# A lower bound on the energy of every unrestricted Hartree–Fock determinant with a given spin projection: the π electrons of carbamic acid with its H5–N–C–O3 dihedral at 60°

Carbamic acid (CH₃NO₂, SMILES NC(=O)O, with its heavy atoms numbered from the left), turned about its N–C bond so that the dihedral H5–N–C–O3 is 60° (from 180°). Bond lengths in Å: C–O3 1.20. We keep 4 electrons in 3 localized RHF/cc-pVDZ orbitals, and freeze the other 28. Filled in the mean field: 1 = p(O4), 2 = π(C–O3). Empty: 3 = π*(C–O3).

H = Σ h_pq E_pq + ½ Σ (pq|rs) (E_pq E_rs − δ_qr E_ps), where E_pq = a†_p↑ a_q↑ + a†_p↓ a_q↓. It is defined by these rounded integrals, in millihartree, with h_pq = h_qp and (pq|rs) = (qp|rs) = (rs|pq). Any others are zero.
h11 = −1809, h22 = −1667, h33 = −1260, h12 = −50, h13 = 28, h23 = 4
(11|11) = 721, (11|22) = 266, (11|33) = 361, (22|22) = 618, (22|33) = 500, (33|33) = 545
(12|12) = 6, (13|13) = 46, (23|23) = 132
(11|12) = −2, (11|13) = −106, (11|23) = 52, (22|12) = −14, (22|13) = 51, (22|23) = −102, (33|12) = 10, (33|13) = 43, (33|23) = 27
(12|13) = 6, (12|23) = 25

Proved bounds are rounded outwards, and the gaps between them come from the printed numbers. Means, estimates and other approximate numbers below are rounded one at a time, so a list of them can miss its exact total in the last digit, and one that shows as zero may just be small.

Let E be the lowest energy of any single determinant with two up and two down electrons, whose orbitals are real combinations of these and may differ between the spins. A self-consistent field calculation finds only a stationary point. The aim is to prove how far below it the global minimum can be.

## The energy as a quadratic polynomial

A determinant is described by a density matrix γ for each spin, which is symmetric, has γ² = γ, and has the number of electrons as its trace. The mean-field determinant |220⟩ has the energy −4561. If δ↑ and δ↓ are the changes in γ from it, and δ is their sum, the energy changes by exactly
Σ_σ tr F_σ δ_σ + ½ Σ (pq|rs) δ_pq δ_rs − ½ Σ_σ Σ (pr|qs) δ_σpq δ_σrs.
Its Fock matrix F_σpq = h_pq + Σ (pq|rs)(γ↑ + γ↓)_rs − Σ (pr|qs) γ_σrs is
for both spins: F11 = −562, F22 = −523, F33 = 284, F12 = −66, F13 = −1
The exchange term makes this polynomial non-convex. But we may add Σ_σ tr Λ_σ (γ_σ² − γ_σ) for any symmetric matrices Λ, as that is zero for every determinant. It adds tr Λ δ² to the quadratic part. If that makes it positive definite, completing the square gives a lower bound. We settle for the first such bound that comes within 2 millihartree of our upper bound, if one does.

## The natural multipliers

To cancel the linear terms among the filled orbitals and among the empty ones, take Λ = γ (μ − F) γ + (1 − γ)(F − μ)(1 − γ), where μ is free because the trace of δ_σ is zero. That leaves only the elements of F between filled and empty orbitals, which vanish at a stationary point. Choose μ to make the quadratic part as positive as possible:
for both spins, μ = 32: Λ11 = 594, Λ22 = 555, Λ33 = 252, Λ12 = 66

Two kinds of change are most likely to make the quadratic part negative, because they move the two spins oppositely and so cost no Coulomb energy. Let Δ = F_aa − F_ii, averaged over the spins that move. Rotating a filled orbital i towards an empty one a, with δ↑_ia = −δ↓_ia = x, gives 2x² (Δ − (ii|aa) − (ia|ia)). Moving occupation, with δ↑_aa = −δ↑_ii = −δ↓_aa = δ↓_ii = x, gives 2x² (Δ − ½ (ii|ii) − ½ (aa|aa) + (ia|ia)).

| i → a | Δ | bracket for rotating | bracket for moving occupation |
| --- | --- | --- | --- |
| 1 → 3 | 846 | 439 | 259 |
| 2 → 3 | 807 | 175 | 357.5 |

An exact Cholesky factorization shows that the quadratic part is positive definite on traceless δ↑ and δ↓. Its lowest eigenvalue, for tr δ↑² + tr δ↓² = 1, is about 45. Completing the square on the linear terms that remain puts the polynomial's minimum at most 0.1 below −4561, so E ≥ −4561.1.

Going downhill numerically from 40 random starts gets only about 0.0032 below the mean field, so we keep the mean-field determinant.

## What correlation adds

Let E′ be the lowest energy of any state of 4 electrons.

H is small enough to diagonalize numerically, so we use the ground state and its energy to choose a short trial state, allowing up to six configurations and 20 determinants in all. For an upper bound, mix these configurations, where |220⟩ means a†_1↑ a†_1↓ a†_2↑ a†_2↓ acting on the vacuum, and so on:
φ1 = |220⟩
φ2 = |202⟩
φ3 = |022⟩
The determinant |220⟩ has the energy −2·1809 − 2·1667 + 721 + 618 + 4·266 − 2·6 = −4561. By the Slater–Condon rules, the lower triangle of ⟨φi|H + 4561|φj⟩ is
φ1: 0
φ2: 132, 1041
φ3: 46, 6, 1606
Take ψ′ = 50 φ1 − 6 φ2 − φ3. Then ⟨ψ′|H + 4561|ψ′⟩ = −44646 and ⟨ψ′|ψ′⟩ = 2537, so E′ ≤ −4561 − 44646/2537 ≤ −4578.5.

So no such determinant comes within 17.4 of the true energy.

## Result

So −4561.1 ≤ E ≤ −4561.0 is proved for this Hamiltonian. No such determinant is more than 0.1 below the mean-field one.

# The same method for one C–O π bond and two lone pairs of Fe(CO)₄

Fe(CO)₄, tetrahedral at the metal. Bond lengths in Å: C2–O3 1.15. We keep 6 electrons in 4 localized RHF/6-31G orbitals, and freeze the other 76. Filled in the mean field: 1 = sp(O3), 2 = sp(C2), 3 = π(C2–O3). Empty: 4 = π*(C2–O3).

H = Σ h_pq E_pq + ½ Σ (pq|rs) (E_pq E_rs − δ_qr E_ps), where E_pq = a†_p↑ a_q↑ + a†_p↓ a_q↓. It is defined by these rounded integrals, in millihartree, with h_pq = h_qp and (pq|rs) = (qp|rs) = (rs|pq). Any others are zero.
h11 = −3533, h22 = −2581, h33 = −3190, h44 = −2400, h12 = 39, h34 = 293
(11|11) = 896, (11|22) = 272, (11|33) = 643, (11|44) = 426, (22|22) = 631, (22|33) = 354, (22|44) = 485, (33|33) = 646, (33|44) = 481, (44|44) = 516
(12|12) = 1, (13|13) = 77, (14|14) = 35, (23|23) = 16, (24|24) = 61, (34|34) = 128
(11|12) = 3, (11|34) = −191, (22|12) = −2, (22|34) = 97, (33|12) = −6, (33|34) = −124, (44|12) = −7, (44|34) = 23
(12|34) = −2, (13|14) = −50, (13|23) = −2, (13|24) = 4, (14|23) = −4, (14|24) = −12, (23|24) = 30

Let E be the lowest energy of any single determinant with three up and three down electrons, whose orbitals are real combinations of these and may differ between the spins.

## The energy as a quadratic polynomial

The mean-field determinant |2220⟩ has the energy −11547.
Its Fock matrix F_σpq = h_pq + Σ (pq|rs)(γ↑ + γ↓)_rs − Σ (pr|qs) γ_σrs is
for both spins: F11 = −885, F22 = −715, F33 = −643, F44 = 160, F12 = 30, F34 = 1

## The natural multipliers

Choose μ to make the quadratic part as positive as possible:
for both spins, μ = −115: Λ11 = 770, Λ22 = 600, Λ33 = 528, Λ44 = 275, Λ12 = −30

| i → a | Δ | bracket for rotating | bracket for moving occupation |
| --- | --- | --- | --- |
| 1 → 4 | 1045 | 584 | 374 |
| 2 → 4 | 875 | 329 | 362.5 |
| 3 → 4 | 803 | 194 | 350 |

An exact Cholesky factorization shows that the quadratic part is positive definite on traceless δ↑ and δ↓. Its lowest eigenvalue, for tr δ↑² + tr δ↓² = 1, is about 45. Completing the square on the linear terms that remain puts the polynomial's minimum at most 0.1 below −11547, so E ≥ −11547.1.

Going downhill numerically from 40 random starts gets only about 0.0028 below the mean field, so we keep the mean-field determinant.

## What correlation adds

Let E′ be the lowest energy of any state of 6 electrons.

H is small enough to diagonalize numerically, so we use the ground state and its energy to choose a short trial state, allowing up to six configurations and 20 determinants in all. For an upper bound, mix these configurations, where |2220⟩ means a†_1↑ a†_1↓ a†_2↑ a†_2↓ a†_3↑ a†_3↓ acting on the vacuum, and so on:
φ1 = |2220⟩
φ2 = |2202⟩
φ3 = |2022⟩
The determinant |2220⟩ has the energy −2·3533 − 2·2581 − 2·3190 + 896 + 631 + 646 + 4·272 + 4·643 + 4·354 − 2·1 − 2·77 − 2·16 = −11547. By the Slater–Condon rules, the lower triangle of ⟨φi|H + 11547|φj⟩ is
φ1: 0
φ2: 128, 1100
φ3: 61, 16, 1079
Take ψ′ = 20 φ1 − 2 φ2 − φ3. Then ⟨ψ′|H + 11547|ψ′⟩ = −7137 and ⟨ψ′|ψ′⟩ = 405, so E′ ≤ −11547 − 7137/405 ≤ −11564.6.

So no such determinant comes within 17.5 of the true energy.

## Result

So −11547.1 ≤ E ≤ −11547.0 is proved for this Hamiltonian. No such determinant is more than 0.1 below the mean-field one.

# The same method for 5 electrons in 5 orbitals of the radical cation of dimethylamine

C₂H₇N⁺, the radical cation of dimethylamine (SMILES CNC, with its heavy atoms numbered from the left). Bond lengths in Å: N–H7 1.02; C3–H8 1.10. We keep 5 electrons in 5 localized ROHF/def2-SVP orbitals of the doublet, and freeze the other 20. Filled in the mean field: 1 = σ(N–H7), 2 = σ(C3–H8). Half filled: 3 = p(N). Empty: 4 = σ*(N–H7), 5 = σ*(C3–H8).

H = Σ h_pq E_pq + ½ Σ (pq|rs) (E_pq E_rs − δ_qr E_ps), where E_pq = a†_p↑ a_q↑ + a†_p↓ a_q↓. It is defined by these rounded integrals, in units of 10 millihartree, with h_pq = h_qp and (pq|rs) = (qp|rs) = (rs|pq). Any others are zero.
h11 = −300, h22 = −241, h33 = −240, h44 = −188, h55 = −150, h12 = −2, h13 = −1, h14 = −24, h15 = 1, h23 = −9, h24 = −1, h25 = −9, h35 = 4, h45 = −1
(11|11) = 80, (11|22) = 27, (11|33) = 55, (11|44) = 68, (11|55) = 26, (22|22) = 68, (22|33) = 31, (22|44) = 25, (22|55) = 62, (33|33) = 61, (33|44) = 49, (33|55) = 29, (44|44) = 67, (44|55) = 24, (55|55) = 63
(13|13) = 5, (14|14) = 16, (23|23) = 3, (25|25) = 15, (34|34) = 2, (35|35) = 1
(11|14) = 6, (11|15) = −1, (11|23) = 5, (11|25) = 2, (11|35) = −4, (11|45) = −1, (22|13) = 1, (22|14) = 3, (22|23) = −7, (22|25) = 1, (22|35) = 2, (33|14) = 13, (33|15) = −1, (33|23) = 6, (33|25) = 3, (33|35) = −4, (44|15) = −1, (44|23) = 5, (44|25) = 2, (44|35) = −3, (44|45) = −1, (55|13) = 1, (55|14) = 3, (55|23) = −6, (55|25) = −1, (55|35) = 3
(12|13) = 1, (13|15) = −1, (13|34) = 3, (14|23) = 2, (14|25) = 1, (14|35) = −1, (23|25) = 1, (23|35) = −1, (25|35) = −3

Let E be the lowest energy of any single determinant with three up and two down electrons, whose orbitals are real combinations of these and may differ between the spins.

## The energy as a quadratic polynomial

The mean-field determinant |22↑00⟩ has the energy −902.
Its Fock matrix F_σpq = h_pq + Σ (pq|rs)(γ↑ + γ↓)_rs − Σ (pr|qs) γ_σrs is
for spin up: F11 = −116, F22 = −91, F33 = −76, F44 = 29, F55 = 39, F12 = −2, F13 = 1, F14 = −2, F15 = −1, F23 = −7, F24 = −1, F45 = −3
for spin down: F11 = −111, F22 = −88, F33 = −15, F44 = 31, F55 = 40, F12 = −2, F13 = 1, F14 = 1, F15 = −1, F23 = −1, F24 = −1, F25 = −1, F35 = −4, F45 = −3

## The natural multipliers

Choose μ to make the quadratic part as positive as possible:
for spin up, μ = −19: Λ11 = 97, Λ22 = 72, Λ33 = 57, Λ44 = 48, Λ55 = 58, Λ12 = 2, Λ13 = −1, Λ23 = 7, Λ45 = −3
for spin down, μ = −49: Λ11 = 62, Λ22 = 39, Λ33 = 34, Λ44 = 80, Λ55 = 89, Λ12 = 2, Λ35 = −4, Λ45 = −3

When only one spin can move, either kind gives x² (Δ − (ii|aa) + (ia|ia)).

| i → a | Δ | bracket for rotating | bracket for moving occupation |
| --- | --- | --- | --- |
| 1 → 3, down only | 96 | 46 | 46 |
| 1 → 4 | 143.5 | 59.5 | 86 |
| 1 → 5 | 153 | 127 | 81.5 |
| 2 → 3, down only | 73 | 45 | 45 |
| 2 → 4 | 119.5 | 94.5 | 52 |
| 2 → 5 | 129 | 52 | 78.5 |
| 3 → 4, up only | 105 | 58 | 58 |
| 3 → 5, up only | 115 | 87 | 87 |

An exact Cholesky factorization shows that the quadratic part is positive definite on traceless δ↑ and δ↓. Its lowest eigenvalue, for tr δ↑² + tr δ↓² = 1, is about 8.7. Completing the square on the linear terms that remain puts the polynomial's minimum at most 0.19 below −902, so E ≥ −902.19.

## A lower determinant

Going downhill numerically from 40 random starts, and keeping the lowest result, leads to these orbitals, as unnormalized combinations of orbitals 1 to 5:
for spin up: (1, 0, 0, 0.03, 0.01), (0, 1, 0, 0.01, −0.01) and (0, 0, 1, 0, 0)
for spin down: (1, 0, −0.02, −0.02, 0.01) and (0, 1, 0.02, 0.01, 0.02)
Its occupations are about (2.00, 2.00, 1.00, 0.00, 0.00), and its mean of S² is about 0.75. Evaluating its energy exactly gives E ≤ −902.17, which is about 0.17 below the mean field.

## What correlation adds

Let E′ be the lowest energy of any state of 5 electrons.

H is small enough to diagonalize numerically, so we use the ground state and its energy to choose a short trial state, allowing up to six configurations and 20 determinants in all. For an upper bound, mix these configurations, where |↑2↓↑0⟩ means a†_1↑ a†_2↑ a†_2↓ a†_3↓ a†_4↑ acting on the vacuum, and so on:
φ1 = |22↑00⟩
φ2 = |02↑20⟩
φ3 = |20↑02⟩
φ4 = |↑2↑↓0⟩ − 2|↑2↓↑0⟩ + |↓2↑↑0⟩
φ5 = |2↑002⟩
The determinant |22↑00⟩ has the energy −2·300 − 2·241 − 240 + 80 + 68 + 4·27 + 2·55 + 2·31 − 5 − 3 = −902. By the Slater–Condon rules, the lower triangle of ⟨φi|H + 902|φj⟩ is
φ1: 0
φ2: 16, 194
φ3: 15, 0, 171
φ4: −9, 9, 0, 495
φ5: 3, 0, −9, 0, 171
Take ψ′ = 50 φ1 − 4 φ2 − 4 φ3 + φ4 − φ5. Then ⟨ψ′|H + 902|ψ′⟩ = −7238 and ⟨ψ′|ψ′⟩ = 2539, so E′ ≤ −902 − 7238/2539 ≤ −904.85.

So no such determinant comes within 2.66 of the true energy.

## Result

So −902.19 ≤ E ≤ −902.17 is proved for this Hamiltonian. No such determinant is more than 0.02 below the one that was found.

# The same method for 4 electrons in 4 orbitals of the triplet [CH]CNC with its C2–N bond stretched to 2.25 Å

The triplet C₃H₇N (SMILES [CH]CNC, with its heavy atoms numbered from the left), with its C2–N bond stretched from 1.47 to 2.25 Å. We keep 4 electrons in 4 localized ROHF/6-31G orbitals of the triplet, and freeze the other 28. Filled in the mean field: 1 = σ(C2–N). Half filled: 2 = p(C1) + p(N), 3 = sp(C1). Empty: 4 = σ*(C2–N).

H = Σ h_pq E_pq + ½ Σ (pq|rs) (E_pq E_rs − δ_qr E_ps), where E_pq = a†_p↑ a_q↑ + a†_p↓ a_q↓. It is defined by these rounded integrals, in units of 10 millihartree, with h_pq = h_qp and (pq|rs) = (qp|rs) = (rs|pq). Any others are zero.
h11 = −138, h22 = −132, h33 = −135, h44 = −109, h12 = −9, h13 = 1, h14 = −5, h23 = 2, h24 = 1
(11|11) = 46, (11|22) = 28, (11|33) = 24, (11|44) = 45, (22|22) = 49, (22|33) = 46, (22|44) = 30, (33|33) = 59, (33|44) = 27, (44|44) = 49
(12|12) = 6, (14|14) = 14, (23|23) = 3, (24|24) = 6, (34|34) = 1
(11|12) = −5, (11|14) = −1, (11|23) = 1, (11|24) = 6, (22|12) = 7, (22|23) = −1, (22|24) = −8, (33|12) = 8, (33|13) = −1, (33|14) = 3, (33|23) = −1, (33|24) = −9, (33|34) = −1, (44|12) = −3, (44|14) = 4, (44|24) = 4, (44|34) = 1
(12|14) = 5, (12|24) = −5, (13|23) = 1, (14|24) = −3, (23|34) = −1

Let E be the lowest energy of any single determinant with three up and one down electron, whose orbitals are real combinations of these and may differ between the spins.

## The energy as a quadratic polynomial

The mean-field determinant |2↑↑0⟩ has the energy −356.
Its Fock matrix F_σpq = h_pq + Σ (pq|rs)(γ↑ + γ↓)_rs − Σ (pr|qs) γ_σrs is
for spin up: F11 = −46, F22 = −39, F33 = −44, F44 = 17, F12 = −7, F13 = 1, F14 = 2, F23 = 4
for spin down: F11 = −40, F22 = 13, F33 = 18, F44 = 24, F12 = 1, F14 = −3, F23 = 2, F24 = −9, F34 = −1

## The natural multipliers

Choose μ to make the quadratic part as positive as possible:
for spin up, μ = 16: Λ11 = 62, Λ22 = 55, Λ33 = 60, Λ44 = 1, Λ12 = 7, Λ13 = −1, Λ23 = −4
for spin down, μ = −23: Λ11 = 17, Λ22 = 36, Λ33 = 41, Λ44 = 47, Λ23 = 2, Λ24 = −9, Λ34 = −1

| i → a | Δ | bracket for rotating | bracket for moving occupation |
| --- | --- | --- | --- |
| 1 → 2, down only | 53 | 31 | 31 |
| 1 → 3, down only | 58 | 34 | 34 |
| 1 → 4 | 63.5 | 4.5 | 30 |
| 2 → 4, up only | 56 | 32 | 32 |
| 3 → 4, up only | 61 | 35 | 35 |

Here the quadratic part isn't positive. Its lowest eigenvalue, for tr δ↑² + tr δ↓² = 1, is about −4.2. For example, with the nonzero elements
δ↑11 = 1, δ↑22 = 1, δ↑33 = 1, δ↑44 = −3, δ↑14 = −1, δ↓11 = 1, δ↓33 = −1, δ↓14 = 1
it is −44. Either there is a lower determinant, or these multipliers are too weak to show that there isn't.

## A lower determinant

Going downhill numerically from 40 random starts, and keeping the lowest result, leads to these orbitals, as unnormalized combinations of orbitals 1 to 4:
for spin up: (1, 0, 0, −0.31), (0, 1, 0, 0.1) and (0, 0, 1, 0)
for spin down: (1, 0.15, 0.01, 0.34)
Its occupations are about (1.79, 1.01, 1.00, 0.20), and its mean of S² is about 2.32. Evaluating its energy exactly gives E ≤ −358.43, which is about 2.43 below the mean field.

Its Fock matrix, which the working uses unrounded, has these elements, apart from any that round to zero:
for spin up: F11 = −44.9, F22 = −39.7, F33 = −42.9, F44 = 16.2, F12 = −3.2, F13 = 1, F14 = 20.6, F23 = 3.8, F24 = −5.5, F34 = 0.1
for spin down: F11 = −34.9, F22 = 14.7, F33 = 18.7, F44 = 19.5, F12 = −5.7, F13 = −0.4, F14 = −19.9, F23 = 1.7, F24 = −8.4, F34 = −1

Use the same rule for Λ, about this determinant. Choose μ to make the quadratic part as positive as possible, and round:
for spin up, μ = −8: Λ11 = 42.2, Λ22 = 32.3, Λ33 = 34.9, Λ44 = 32, Λ12 = 1.5, Λ13 = −1, Λ14 = −3.3, Λ23 = −3.8, Λ24 = −0.3, Λ34 = −0.1
for spin down, μ = −14: Λ11 = 29.2, Λ22 = 29.8, Λ33 = 32.7, Λ44 = 39.4, Λ12 = 1.8, Λ14 = −2.8, Λ23 = 1.8, Λ24 = −5.9, Λ34 = −0.9

An exact Cholesky factorization shows that the quadratic part is positive definite on traceless δ↑ and δ↓. Its lowest eigenvalue, for tr δ↑² + tr δ↓² = 1, is about 0.56. Completing the square on the linear terms that remain puts the polynomial's minimum at most 0.01 below −358.43, so E ≥ −358.44.

## What correlation adds

Let E′ be the lowest energy of any state of 4 electrons.

H is small enough to diagonalize numerically, so we use the ground state and its energy to choose a short trial state, allowing up to six configurations and 20 determinants in all. For an upper bound, mix these configurations, where |2↑↑0⟩ means a†_1↑ a†_1↓ a†_2↑ a†_3↑ acting on the vacuum, and so on:
φ1 = |2↑↑0⟩
φ2 = |0↑↑2⟩
φ3 = |↑↑↑↓⟩ − 2|↑↓↑↑⟩ + |↓↑↑↑⟩
φ4 = |02↑↑⟩
φ5 = |↑0↑2⟩
The determinant |2↑↑0⟩ has the energy −2·138 − 132 − 135 + 46 + 2·28 + 2·24 + 46 − 6 − 3 = −356. By the Slater–Condon rules, the lower triangle of ⟨φi|H + 356|φj⟩ is
φ1: 0
φ2: 14, 70
φ3: −15, 15, 193
φ4: 5, −12, −16, 66
φ5: 3, −5, −7, −5, 67
Take ψ′ = 50 φ1 − 11 φ2 + 4 φ3 − 5 φ4 − 3 φ5. Then ⟨ψ′|H + 356|ψ′⟩ = −13301 and ⟨ψ′|ψ′⟩ = 2751, so E′ ≤ −356 − 13301/2751 ≤ −360.83.

So no such determinant comes within 2.39 of the true energy.

## Result

So −358.44 ≤ E ≤ −358.43 is proved for this Hamiltonian. No such determinant is more than 0.01 below the one that was found.

# The same method for one C–C π bond and two unpaired electrons of the triplet [CH]CNC with its C2–N bond stretched to 2.65 Å

The triplet C₃H₇N (SMILES [CH]CNC, with its heavy atoms numbered from the left), with its C2–N bond stretched from 1.47 to 2.65 Å. Bond lengths in Å: C1–C2 1.45. We keep 4 electrons in 4 localized ROHF/6-31G orbitals of the triplet, and freeze the other 28. Filled in the mean field: 1 = π(C1–C2). Half filled: 2 = p(N), 3 = sp(C1). Empty: 4 = π*(C1–C2).

H = Σ h_pq E_pq + ½ Σ (pq|rs) (E_pq E_rs − δ_qr E_ps), where E_pq = a†_p↑ a_q↑ + a†_p↓ a_q↓. It is defined by these rounded integrals, in units of 10 millihartree, with h_pq = h_qp and (pq|rs) = (qp|rs) = (rs|pq). Any others are zero.
h11 = −137, h22 = −100, h33 = −131, h44 = −114, h12 = −1, h13 = 3, h14 = −5, h23 = 1, h24 = −4, h34 = −1
(11|11) = 44, (11|22) = 20, (11|33) = 39, (11|44) = 45, (22|22) = 65, (22|33) = 16, (22|44) = 20, (33|33) = 57, (33|44) = 42, (44|44) = 49
(12|12) = 1, (13|13) = 2, (14|14) = 15, (24|24) = 1, (34|34) = 2
(11|12) = 2, (11|24) = 1, (11|34) = −1, (22|12) = −5, (22|13) = 1, (22|14) = −3, (22|24) = −4, (33|12) = 3, (33|13) = −3, (33|14) = 10, (33|24) = 3, (33|34) = 2, (44|12) = 3, (44|14) = −1, (44|24) = 2
(12|14) = 1, (12|24) = 1, (13|14) = −3, (13|34) = 1, (14|24) = 2, (14|34) = 2

Let E be the lowest energy of any single determinant with three up and one down electron, whose orbitals are real combinations of these and may differ between the spins.

## The energy as a quadratic polynomial

The mean-field determinant |2↑↑0⟩ has the energy −330.
Its Fock matrix F_σpq = h_pq + Σ (pq|rs)(γ↑ + γ↓)_rs − Σ (pr|qs) γ_σrs is
for spin up: F11 = −37, F22 = −45, F33 = −39, F44 = 20, F12 = 4, F13 = 4, F23 = 1
for spin down: F11 = −34, F22 = 20, F33 = 18, F44 = 23, F12 = −1, F13 = 1, F14 = 2, F23 = 1, F24 = −4, F34 = 2

## The natural multipliers

Choose μ to make the quadratic part as positive as possible:
for spin up, μ = 1: Λ11 = 38, Λ22 = 46, Λ33 = 40, Λ44 = 19, Λ12 = −4, Λ13 = −4, Λ23 = −1
for spin down, μ = −20: Λ11 = 14, Λ22 = 40, Λ33 = 38, Λ44 = 43, Λ23 = 1, Λ24 = −4, Λ34 = 2

| i → a | Δ | bracket for rotating | bracket for moving occupation |
| --- | --- | --- | --- |
| 1 → 2, down only | 54 | 35 | 35 |
| 1 → 3, down only | 52 | 15 | 15 |
| 1 → 4 | 57 | −3 | 25.5 |
| 2 → 4, up only | 65 | 46 | 46 |
| 3 → 4, up only | 59 | 19 | 19 |

Here the quadratic part isn't positive. Its lowest eigenvalue, for tr δ↑² + tr δ↓² = 1, is about −3.3. For example, with the nonzero elements
δ↑14 = 1, δ↓14 = −1
it is −6. Either there is a lower determinant, or these multipliers are too weak to show that there isn't.

## A lower determinant

Going downhill numerically from 40 random starts, and keeping the lowest result, leads to these orbitals, as unnormalized combinations of orbitals 1 to 4:
for spin up: (1, 0, 0, 0.34), (0, 1, 0, 0.06) and (0, 0, 1, 0.09)
for spin down: (1, −0.02, 0.05, −0.37)
Its occupations are about (1.77, 1.00, 1.00, 0.23), and its mean of S² is about 2.40. Evaluating its energy exactly gives E ≤ −331.58, which is about 1.58 below the mean field.

Its Fock matrix, which the working uses unrounded, has these elements, apart from any that round to zero:
for spin up: F11 = −33.5, F22 = −45.2, F33 = −39.2, F44 = 17.7, F12 = 4.1, F13 = 5.6, F14 = −19.1, F23 = 0.9, F24 = −2.6, F34 = −3.7
for spin down: F11 = −30.3, F22 = 20.4, F33 = 19.4, F44 = 19.3, F12 = 0.3, F13 = −1.8, F14 = 21.2, F23 = 0.9, F24 = −2.5, F34 = 2.9

With the same rule for Λ about this determinant, the best choice is μ = −10 for spin up and μ = −10 for spin down.

The quadratic part's lowest eigenvalue is then about −0.27, which isn't enough.

## Using the limits on the occupations

So far nothing says directly that each occupation lies between 0 and 1. The term (pp|pp) δ↑_pp δ↓_pp can then be negative even for a filled or an empty orbital, by taking one spin's occupation outside that range. But γ↑_pp γ↓_pp and (1 − γ↑_pp)(1 − γ↓_pp) are nonnegative, so we may subtract multiples of them, which cancels part of that term. Tuning for the most positive quadratic part, with a penalty on large multiples, and then rounding, subtract
7(1 − γ↑11)(1 − γ↓11) + 4 γ↑44 γ↓44

Use the same rule for Λ. Choose μ to make the quadratic part as positive as possible, and round:
for spin up, μ = −9: Λ11 = 31.5, Λ22 = 36.4, Λ33 = 30.6, Λ44 = 33.1, Λ12 = −2.9, Λ13 = −3.8, Λ14 = −1.3, Λ23 = −0.6, Λ24 = −0.9, Λ34 = −1.6
for spin down, μ = −11: Λ11 = 28.5, Λ22 = 31.5, Λ33 = 30.5, Λ44 = 36.9, Λ12 = −0.7, Λ13 = 0.6, Λ14 = 3.4, Λ23 = 0.9, Λ24 = −2.1, Λ34 = 2

An exact Cholesky factorization shows that the quadratic part is positive definite on traceless δ↑ and δ↓. Its lowest eigenvalue, for tr δ↑² + tr δ↓² = 1, is about 0.013. Completing the square on the linear terms that remain puts the polynomial's minimum at most 0.19 below −331.58, so E ≥ −331.77. That gap includes the value of the subtracted products in this determinant, which is about 0.14.

Tuning all the multipliers numerically would raise the lower bound to about −331.59 (computed, not proved), but we keep the simpler proof.

## What correlation adds

Let E′ be the lowest energy of any state of 4 electrons.

H is small enough to diagonalize numerically, so we use the ground state and its energy to choose a short trial state, allowing up to six configurations and 20 determinants in all. For an upper bound, mix these configurations, where |2↑↑0⟩ means a†_1↑ a†_1↓ a†_2↑ a†_3↑ acting on the vacuum, and so on:
φ1 = |2↑↑0⟩
φ2 = |0↑↑2⟩
φ3 = |↑↑↑↓⟩ − |↑↑↓↑⟩ − |↑↓↑↑⟩ + |↓↑↑↑⟩
φ4 = |0↑2↑⟩
φ5 = |↑↑02⟩
φ6 = |↑0↑2⟩
The determinant |2↑↑0⟩ has the energy −2·137 − 100 − 131 + 44 + 2·20 + 2·39 + 16 − 1 − 2 = −330. By the Slater–Condon rules, the lower triangle of ⟨φi|H + 330|φj⟩ is
φ1: 0
φ2: 15, 57
φ3: 4, −4, 60
φ4: 3, −1, −2, 44
φ5: 2, −2, −4, 1, 47
φ6: −2, 6, −4, 0, 1, 77
Take ψ′ = 20 φ1 − 5 φ2 − φ3 − φ4 − φ5 + φ6. Then ⟨ψ′|H + 330|ψ′⟩ = −1921 and ⟨ψ′|ψ′⟩ = 432, so E′ ≤ −330 − 1921/432 ≤ −334.44.

So no such determinant comes within 2.67 of the true energy.

## Result

So −331.77 ≤ E ≤ −331.58 is proved for this Hamiltonian. No such determinant is more than 0.19 below the one that was found.